A one-dimensional cluster ABC with contact forces

The real line holds one particle A of mass 9, one particle B of mass 1 and one particle C of mass 3. H = Σpᵢ²/2mᵢ + Σgᵢⱼδ(xᵢ − xⱼ) over three pairs (ħ = 1), where g(AB) = −1, g(AC) = 0 and g(BC) = −2. Is ABC stable, and where is the bottom E of its spectrum?

Decimal bounds, including those on the margin of stability, are rounded outwards (lower ones down, upper ones up). Percentages come from the printed bounds.

A pair of reduced mass μ has the cusp exp(−κ|x|), with κ = −μg: κ(AB) = 1 × 9/10 = 9/10, κ(AC) = 0 × 9/4 = 0 and κ(BC) = 2 × 3/4 = 3/2. So AB is bound at −½ × 9/10 × 1 = −9/20 and BC is bound at −½ × 3/2 × 2 = −3/2.

Hall–Post: the internal kinetic energy is the sum of the pairs' relative ones with weights (mᵢ + mⱼ)/13, and each weight divides that pair's energy. That gives E ≥ −(9/20)/(10/13) − (3/2)/(4/13) = −273/50 = −5.4600.

Barta: E is at least the least Hψ/ψ of any positive ψ. The product ψ of the three cusps cancels every δ, and decays in each gap at the rate a = Σκ of the pairs spanning it. With vᵢ = −∂ᵢ ln ψ/mᵢ, the three orderings up to reflection have
ordering | a | v | Hψ/ψ = −Σ½mv² | probability
ABC | 9/10, 3/2 | −1/10, −3/5, 1/2 | −9/200 − 9/50 − 3/8 = −3/5 | 1/2
ACB | 9/10, 12/5 | −1/10, −1/2, 12/5 | −9/200 − 3/8 − 72/25 = −33/10 | 5/16
BAC | 12/5, 3/2 | −12/5, 1/10, 1/2 | −72/25 − 9/200 − 3/8 = −33/10 | 3/16
The least value, in ACB and BAC, proves E ≥ −33/10 = −3.3000. The probabilities go as 1/Πa, and averaging gives E ≤ −39/20 = −1.9500.

The v need not be a gradient. Squaring ∂ᵢ + mᵢvᵢ proves E ≥ −max Σ½mv² whenever the separation speeds of two neighbours, before and after their exchange, add up to at least −2g: 2 for AB, 0 for AC and 4 for BC. The optimum rounds to this, with v reversed and negated in mirror images.
ordering | v | Σ½mv²
ABC | −0.31, −0.47, 1.1 | 2.3579
ACB | −0.11, −0.37, 2.06 | 2.3816
BAC | −2.05, 0.11, 0.37 | 2.36105
In ACB, for instance, AC has −0.26 + 0.26 = 0 with CAB and CB has 2.43 + 1.57 = 4 with ABC. Hence E ≥ −2.3816.

For an upper bound, let the rate in a gap depend freely on the two groups that it separates: a = 1.6 for A–BC, 2.2 for B–AC and 2.2 for C–AB.
ordering | probability, rounded to sum to 1 | v | Σ½mv² | contacts Σga
ABC | 0.3667 | −8/45, −0.6, 11/15 | 1.129 | −1.6 − 4.4 = −6
ACB | 0.3667 | −8/45, −0.2, 2.2 | 2.622 | −4.4
BAC | 0.2666 | −2.2, 0, 11/15 | 3.227 | −2.2
The unrounded entries give E ≤ −2.1641, and sums of 3, 8 and 24 such functions give −2.1959, −2.2139 and −2.2168 (0.56 s).

Against E ≤ −2.2168, relative gaps are 146% for Hall–Post, 49% for Barta and 6.8% for the unrounded v, whose bound is −2.3685 (6 ms). Uncertified, the optimum's multipliers (and the trial state) give probability 0.403 (0.369) to ACB, 0.252 (0.336) to ABC and 0.345 (0.295) to BAC, while ⟨δ⟩ is 1.42 (1.22) for AB, 0.76 (1.07) for AC and 1.66 (1.60) for BC.

Thresholds are −3/2 for A + BC, −9/20 for C + AB and 0 for B + AC. So ABC is stable, by at least 0.7168 and at most 0.8685, against A + BC.